A lower bound worked in full for HMgNH₂ with N–H at 1.7 Å, (4e, 4o)

The model geometry is planar C2v, with these bond lengths in Å: Mg–N 1.89; N–H1, N–H2 1.01; Mg–H3 1.72. Angles: N–Mg–H3 180°, H1–N–Mg 126°. From there N–H1 and N–H2 are set to 1.7 Å, the pieces moving rigidly. H is the Coulomb Hamiltonian of 4 electrons in the 4 natural orbitals of a ¹A₁ CASSCF/def2-SVP solution, with 9 inner orbitals (6 a₁, 2 b₁, 1 b₂) kept full.

Orbitals (C2v labels; main atomic weights):
1 (a₁): σ(N–H); N 2p 52%, H1/H2 1s 43%
2 (b₂): σ(N–H); H1/H2 1s 50%, N 2p 49%
3 (a₁): σ*(N–H); H1/H2 1s 56%, N 2p 36%
4 (b₂): σ*(N–H); N 2p 50%, H1/H2 1s 50%

With E_pq = Σ_σ a†_pσ a_qσ, and leaving out the constant energy of the nuclei and inner orbitals, H = Σ h_pq E_pq + ½ Σ (pq|rs)(E_pq E_rs − δ_qr E_ps). The integrals below, rounded to whole millihartrees (mEh), define this finite model, whose lower bounds say nothing about the continuum. Those not related to them by permutation symmetry are zero.
h₁₁ = −1623, h₂₂ = −1560, h₃₃ = −1371, h₄₄ = −1332, h₁₃ = 236, h₂₄ = −210
(11|11) = 445, (22|22) = 415, (33|33) = 466, (44|44) = 469, (11|22) = 407, (11|33) = 445, (11|44) = 424, (22|33) = 412, (22|44) = 431, (33|44) = 438
(12|12) = 78, (13|13) = 135, (14|14) = 52, (23|23) = 70, (24|24) = 134, (34|34) = 94
(11|13) = −86, (11|24) = 57, (12|14) = −39, (12|23) = 51, (12|34) = −81, (13|22) = −46, (13|24) = −113, (13|33) = −74, (13|44) = −64, (14|23) = −59, (14|34) = 48, (22|24) = 56, (23|34) = −60, (24|33) = 42, (24|44) = 80

Enclose its lowest singlet energy E by a trial state and a certificate short enough to check.

Energy bounds are rounded outwards (lower ones down, upper ones up), and floors on eigenvalues and the certificate's constant are rounded down. Gaps come from the printed energies.

The determinant Φ with occupations |2200⟩ has E₀ = 2h₁₁ + 2h₂₂ + (11|11) + (22|22) + 4(11|22) − 2(12|12) = −4034. These orthogonal functions have its spin:
E₃₁E₄₂Φ, with squared norm 4 and coupling to Φ 4(13|24) − 2(14|23) = −334
E₃₁²Φ/2, with coupling to Φ (13|13) = 135, lies −2h₁₁ + 2h₃₃ − (11|11) + (33|33) − 4(11|22) + 4(22|33) + 2(12|12) − 2(23|23) = 561 above it
E₄₂²Φ/2, with coupling to Φ (24|24) = 134
E₃₂²Φ/2, with coupling to Φ (23|23) = 70
E₃₁²E₄₂²Φ/4, with coupling to Φ 0
On Φ and these, H − E₀ has the lower triangle [0; −334, 3308; 135, −290, 561; 134, −290, 0, 630; 70, 280, 78, 94, 467; 0, −334, 134, 135, 52, 1127]. The coefficients 1, 0.08, −0.17, −0.15, −0.13, 0.06 give E ≤ −4034 − 87.275/1.0975 ≤ −4113.52. Full CI, which is numerically exact, gives E ≤ −4150.432, so the correlation energy E₀ − E is 116.432 mEh.

On 4 electrons, H is a sum over pairs of K = (h + h′)/3 + v, where h and h′ act on the pair's two electrons and v is their repulsion. A singlet has on average 3 singlet and 3 triplet pairs. Each costs at least K's lowest eigenvalue for its spin (the D condition). The normalized pair 11 has 2×(−1623)/3 + 445 = −637.0, and 12 has (−1623 − 1560)/3 + 407 ± 78. Here are K's blocks, as rounded lower triangles, each with a floor on its eigenvalues that was proved by exact elimination.
Singlet 11, 13, 22, 24, 33, 44: [−637.0; −10.4, −418.0; 78.0, 72.1, −625.0; −55.2, −140.0, −19.8, −399.0; 135.0, 6.6, 70.0, −84.9, −448.0; 52.0, 67.9, 134.0, 14.1, 94.0, −419.0] ≥ −742.6
Singlet 12, 14, 23, 34: [−576.0; −52.0, −509.0; 83.7, −194.0, −495.0; −172.0, 62.7, −88.0, −369.0] ≥ −702.2
Triplet 12, 14, 23, 34: [−732.0; 26.0, −613.0; 18.3, 32.0, −635.0; −54.0, −33.3, −32.0, −557.0] ≥ −749.7
Triplet 13, 24: [−688.0; −22.0, −667.0] ≥ −701.9
So E ≥ −3×742.6 − 3×749.7 = −4476.9, a gap of 280% of the correlation energy.

Holes give the Q condition. The full shell has the Fock elements F₁₁ = −1623 + 445 + 2×407 − 78 + 2×445 − 135 + 2×424 − 52 = 1109, F₂₂ = −1560 + 415 + 2×407 − 78 + 2×412 − 70 + 2×431 − 134 = 1073, F₃₃ = −1371 + 466 + 2×445 − 135 + 2×412 − 70 + 2×438 − 94 = 1386, F₄₄ = −1332 + 469 + 2×424 − 52 + 2×431 − 134 + 2×438 − 94 = 1443, F₁₃ = −243 and F₂₄ = 223, and the energy tr(h + F) = −875. Its 4 holes have −F for h and the same repulsion, and form 3 singlet and 3 triplet pairs.
Singlet 11, 13, 22, 24, 33, 44: [−294.3; −7.1, −251.7; 78.0, 72.1, −300.3; −55.2, −140.0, −25.9, −273.7; 135.0, 9.9, 70.0, −84.9, −458.0; 52.0, 67.9, 134.0, 8.0, 94.0, −493.0] ≥ −612.8
Singlet 12, 14, 23, 34: [−242.3; −56.3, −374.7; 86.0, −194.0, −337.7; −172.0, 65.0, −92.3, −411.0] ≥ −553.0
Triplet 12, 14, 23, 34: [−398.3; 21.7, −478.7; 16.0, 32.0, −477.7; −54.0, −31.0, −27.7, −599.0] ≥ −619.5
Triplet 13, 24: [−521.7; −22.0, −541.7] ≥ −555.9
So E ≥ −875 − 3×612.8 − 3×619.5 = −4571.9, a gap of 362%.

Subtracting squares first does better. Let γ_pq = ⟨E_pq⟩ and Γ_pq,rs = Σ_στ ⟨a†_pσ a†_qτ a_sτ a_rσ⟩ = Γ_qp,sr = Γ_rs,pq in a real state, so that ⟨H⟩ = Σ h_pq γ_pq + ½ Σ (pr|qs) Γ_pq,rs. ‖B‖² is ⟨B†B⟩ summed over any spin components, and P†_pq = a†_p↑a†_q↓ + a†_q↑a†_p↓ (one term if p = q).
s₁ = ‖P†₁₂ + 0.62P†₂₃ − 0.57P†₁₄ − 0.31P†₃₄‖² = 3.6108 − 1.3249γ₁₁ − 1.3844γ₂₂ − 0.4805γ₃₃ − 0.421γ₄₄ − 1.5934γ₁₃ + 1.5244γ₂₄ + Γ₁₂,₁₂ + Γ₁₂,₂₁ + 0.3249Γ₁₄,₁₄ + 0.3249Γ₁₄,₄₁ + 0.3844Γ₂₃,₂₃ + 0.3844Γ₂₃,₃₂ + 0.0961Γ₃₄,₃₄ + 0.0961Γ₃₄,₄₃ − 1.14Γ₁₂,₁₄ + 1.24Γ₁₂,₂₃ + 1.24Γ₁₂,₃₂ − 0.62Γ₁₂,₃₄ − 1.14Γ₁₂,₄₁ − 0.62Γ₁₂,₄₃ − 0.7068Γ₁₄,₂₃ − 0.7068Γ₁₄,₃₂ + 0.3534Γ₁₄,₃₄ + 0.3534Γ₁₄,₄₃ − 0.3844Γ₂₃,₃₄ − 0.3844Γ₂₃,₄₃
s₂ = ‖E₁₃ − 0.95E₂₄ + 0.41E₃₁ − 0.37E₄₂‖² = 0.1681γ₁₁ + 0.1369γ₂₂ + γ₃₃ + 0.9025γ₄₄ + 1.1681Γ₁₃,₃₁ + 1.0394Γ₂₄,₄₂ + 0.82Γ₁₁,₃₃ − 1.519Γ₁₂,₃₄ − 2.2034Γ₁₄,₃₂ + 0.703Γ₂₂,₄₄
s₃ = ‖P†₂₂ + 0.9P†₁₁ + 0.33P†₃₃ + 0.26P†₄₄‖² = 1.9865 − 0.81γ₁₁ − γ₂₂ − 0.1089γ₃₃ − 0.0676γ₄₄ + 0.405Γ₁₁,₁₁ + 0.5Γ₂₂,₂₂ + 0.05445Γ₃₃,₃₃ + 0.0338Γ₄₄,₄₄ + 0.9Γ₁₁,₂₂ + 0.297Γ₁₁,₃₃ + 0.234Γ₁₁,₄₄ + 0.33Γ₂₂,₃₃ + 0.26Γ₂₂,₄₄ + 0.0858Γ₃₃,₄₄
s₄ = ‖P†₂₂ + 0.95P†₁₃ − 0.74P†₂₄ + 0.25P†₄₄‖² = 3.9627 − 0.9025γ₁₁ − 1.5476γ₂₂ − 0.9025γ₃₃ − 0.6101γ₄₄ + 1.85γ₂₄ + 0.9025Γ₁₃,₁₃ + 0.9025Γ₁₃,₃₁ + 0.5Γ₂₂,₂₂ + 0.5476Γ₂₄,₂₄ + 0.5476Γ₂₄,₄₂ + 0.03125Γ₄₄,₄₄ + 1.9Γ₁₃,₂₂ − 1.406Γ₁₃,₂₄ − 1.406Γ₁₃,₄₂ + 0.475Γ₁₃,₄₄ − 1.48Γ₂₂,₂₄ + 0.25Γ₂₂,₄₄ − 0.37Γ₂₄,₄₄
s₅ = ‖E₂₁ − 0.93E₄₃ − 0.9E₁₄ − 0.48E₃₄‖² = γ₁₁ + 0.8649γ₃₃ + 1.0404γ₄₄ + Γ₁₂,₂₁ + 0.81Γ₁₄,₄₁ + 1.0953Γ₃₄,₄₃ − 1.8Γ₁₁,₂₄ − 0.96Γ₁₃,₂₄ + 1.674Γ₁₃,₄₄ − 1.86Γ₁₄,₂₃ + 0.864Γ₁₄,₄₃ + 0.8928Γ₃₃,₄₄
s₆ = ‖E₂₃ − 0.76E₁₄ + 0.2E₃₂ − 0.16E₄₁‖² = 0.0256γ₁₁ + 0.04γ₂₂ + γ₃₃ + 0.5776γ₄₄ + 0.6032Γ₁₄,₄₁ + 1.04Γ₂₃,₃₂ + 0.2432Γ₁₁,₄₄ − 0.624Γ₁₂,₄₃ − 1.584Γ₁₃,₄₂ + 0.4Γ₂₂,₃₃
s₇ = ‖E₁₄ + 0.43E₃₄ − 0.18E₃₂‖² = 0.0324γ₂₂ + 1.1849γ₄₄ − 0.1548γ₂₄ + Γ₁₄,₄₁ + 0.0324Γ₂₃,₃₂ + 0.1849Γ₃₄,₄₃ − 0.36Γ₁₂,₄₃ + 0.86Γ₁₄,₄₃ − 0.1548Γ₂₃,₃₄
s₈ = ‖P†₂₃ − 0.66P†₁₂ + 0.2P†₃₄ − 0.17P†₁₄‖² = 3.009 − 0.4645γ₁₁ − 1.4356γ₂₂ − 1.04γ₃₃ − 0.0689γ₄₄ + 1.388γ₁₃ − 0.6244γ₂₄ + 0.4356Γ₁₂,₁₂ + 0.4356Γ₁₂,₂₁ + 0.0289Γ₁₄,₁₄ + 0.0289Γ₁₄,₄₁ + Γ₂₃,₂₃ + Γ₂₃,₃₂ + 0.04Γ₃₄,₃₄ + 0.04Γ₃₄,₄₃ + 0.2244Γ₁₂,₁₄ − 1.32Γ₁₂,₂₃ − 1.32Γ₁₂,₃₂ − 0.264Γ₁₂,₃₄ + 0.2244Γ₁₂,₄₁ − 0.264Γ₁₂,₄₃ − 0.34Γ₁₄,₂₃ − 0.34Γ₁₄,₃₂ − 0.068Γ₁₄,₃₄ − 0.068Γ₁₄,₄₃ + 0.4Γ₂₃,₃₄ + 0.4Γ₂₃,₄₃

In ⟨H⟩ − 61s₁ − 93.2s₂ − 76.2s₃ − 45.7s₄ − 20s₅ − 43s₆ − 20.8s₇ − 3s₈, these coefficients change:
constant: −3.6108×61 − 1.9865×76.2 − 3.9627×45.7 − 3.009×3 ≥ −561.76
γ₁₁: −1623 + 1.3249×61 − 0.1681×93.2 + 0.81×76.2 + 0.9025×45.7 − 20 − 0.0256×43 + 0.4645×3 ≈ −1474.59
γ₂₂: −1560 + 1.3844×61 − 0.1369×93.2 + 76.2 + 1.5476×45.7 − 0.04×43 − 0.0324×20.8 + 1.4356×3 ≈ −1339.47
γ₃₃: −1371 + 0.4805×61 − 93.2 + 0.1089×76.2 + 0.9025×45.7 − 0.8649×20 − 43 + 1.04×3 ≈ −1442.53
γ₄₄: −1332 + 0.421×61 − 0.9025×93.2 + 0.0676×76.2 + 0.6101×45.7 − 1.0404×20 − 0.5776×43 − 1.1849×20.8 + 0.0689×3 ≈ −1427.48
γ₁₃: 472 + 1.5934×61 − 1.388×3 ≈ 565.03
γ₂₄: −420 − 1.5244×61 − 1.85×45.7 + 0.1548×20.8 + 0.6244×3 ≈ −592.44
Γ₁₁,₁₁: 222.5 − 0.405×76.2 ≈ 191.64
Γ₁₂,₁₂: 407 − 61 − 0.4356×3 ≈ 344.69
Γ₁₂,₂₁: 78 − 61 − 20 − 0.4356×3 ≈ −4.31
Γ₁₃,₁₃: 445 − 0.9025×45.7 ≈ 403.76
Γ₁₃,₃₁: 135 − 1.1681×93.2 − 0.9025×45.7 ≈ −15.11
Γ₁₄,₁₄: 424 − 0.3249×61 − 0.0289×3 ≈ 404.09
Γ₁₄,₄₁: 52 − 0.3249×61 − 0.81×20 − 0.6032×43 − 20.8 − 0.0289×3 ≈ −30.84
Γ₂₂,₂₂: 207.5 − 0.5×76.2 − 0.5×45.7 = 146.55
Γ₂₃,₂₃: 412 − 0.3844×61 − 3 ≈ 385.55
Γ₂₃,₃₂: 70 − 0.3844×61 − 1.04×43 − 0.0324×20.8 − 3 ≈ −1.84
Γ₂₄,₂₄: 431 − 0.5476×45.7 ≈ 405.97
Γ₂₄,₄₂: 134 − 1.0394×93.2 − 0.5476×45.7 ≈ 12.1
Γ₃₃,₃₃: 233 − 0.05445×76.2 ≈ 228.85
Γ₃₄,₃₄: 438 − 0.0961×61 − 0.04×3 ≈ 432.02
Γ₃₄,₄₃: 94 − 0.0961×61 − 1.0953×20 − 0.1849×20.8 − 0.04×3 ≈ 62.27
Γ₄₄,₄₄: 234.5 − 0.0338×76.2 − 0.03125×45.7 ≈ 230.5
Γ₁₁,₂₂: 78 − 0.9×76.2 = 9.42
Γ₁₁,₂₄: −78 + 1.8×20 = −42
Γ₁₁,₃₃: 135 − 0.82×93.2 − 0.297×76.2 ≈ 35.94
Γ₁₁,₄₄: 52 − 0.234×76.2 − 0.2432×43 ≈ 23.71
Γ₁₂,₁₄: 114 + 1.14×61 − 0.2244×3 ≈ 182.87
Γ₁₂,₂₃: 102 − 1.24×61 + 1.32×3 = 30.32
Γ₁₂,₃₂: −92 − 1.24×61 + 1.32×3 = −163.68
Γ₁₂,₃₄: −226 + 0.62×61 + 1.519×93.2 + 0.264×3 ≈ −45.82
Γ₁₂,₄₁: −78 + 1.14×61 − 0.2244×3 ≈ −9.13
Γ₁₂,₄₃: −118 + 0.62×61 + 0.624×43 + 0.36×20.8 + 0.264×3 ≈ −45.07
Γ₁₃,₂₂: 102 − 1.9×45.7 = 15.17
Γ₁₃,₂₄: −162 + 1.406×45.7 + 0.96×20 ≈ −78.55
Γ₁₃,₄₂: −118 + 1.406×45.7 + 1.584×43 ≈ 14.37
Γ₁₃,₄₄: 96 − 0.475×45.7 − 1.674×20 ≈ 40.81
Γ₁₄,₂₃: −162 + 0.7068×61 + 1.86×20 + 0.34×3 ≈ −80.67
Γ₁₄,₃₂: −226 + 0.7068×61 + 2.2034×93.2 + 0.34×3 ≈ 23.49
Γ₁₄,₃₄: −128 − 0.3534×61 + 0.068×3 ≈ −149.35
Γ₁₄,₄₃: 96 − 0.3534×61 − 0.864×20 − 0.86×20.8 + 0.068×3 ≈ 39.48
Γ₂₂,₂₄: 112 + 1.48×45.7 ≈ 179.64
Γ₂₂,₃₃: 70 − 0.33×76.2 − 0.4×43 ≈ 27.65
Γ₂₂,₄₄: 134 − 0.703×93.2 − 0.26×76.2 − 0.25×45.7 ≈ 37.24
Γ₂₃,₃₄: −120 + 0.3844×61 + 0.1548×20.8 − 0.4×3 ≈ −94.53
Γ₂₃,₄₃: 84 + 0.3844×61 − 0.4×3 ≈ 106.25
Γ₂₄,₄₄: 160 + 0.37×45.7 ≈ 176.91
Γ₃₃,₄₄: 94 − 0.0858×76.2 − 0.8928×20 ≈ 69.61
Sharing each, unrounded, among its equal moments gives new integrals, and a new K.
Singlet 11, 13, 22, 24, 33, 44: [−599.78; 11.56, −583.73; 9.42, 10.73, −599.88; −29.70, −32.09, −12.62, −504.24; 35.94, 28.53, 27.65, −84.85, −503.98; 23.71, 28.86, 37.24, −14.55, 69.61, −490.66] ≥ −611.97
Singlet 12, 14, 23, 34: [−597.63; −11.87, −594.11; 27.49, −28.59, −543.62; −45.44, 39.23, −92.88, −462.39] ≥ −611.56
Triplet 12, 14, 23, 34: [−589.02; −2.74, −532.42; 2.83, −52.08, −539.94; −0.37, −0.24, −1.65, −586.92] ≥ −589.23
Triplet 13, 24: [−553.50; −46.46, −528.45] ≥ −589.10
So E ≥ −561.76 − 3×611.97 − 3×589.23 = −4165.36, a gap of 13%, and with the short trial state −4165.36 ≤ E ≤ −4113.52.

What each square buys, with the weights optimized afresh each time:
square | E ≥ with those up to it | E ≥ with all but it
s₁ | −4387 | −4298.8
s₂ | −4315.9 | −4307.7
s₃ | −4221.0 | −4281.4
s₄ | −4190.8 | −4215.8
s₅ | −4184.7 | −4190.2
s₆ | −4171.1 | −4183.4
s₇ | −4166.5 | −4171.1
s₈ | −4164.7 | −4166.5

A semidefinite program over all squares of aa, a†a† and a†a (DQG) certifies −4154.03 (a gap of 3.1%, in 0.02 s). Adding T1 and T2′, the sums of two squares of cubic operators whose three-electron terms cancel, gives −4150.634 (a gap of 0.17%, in 0.04 s).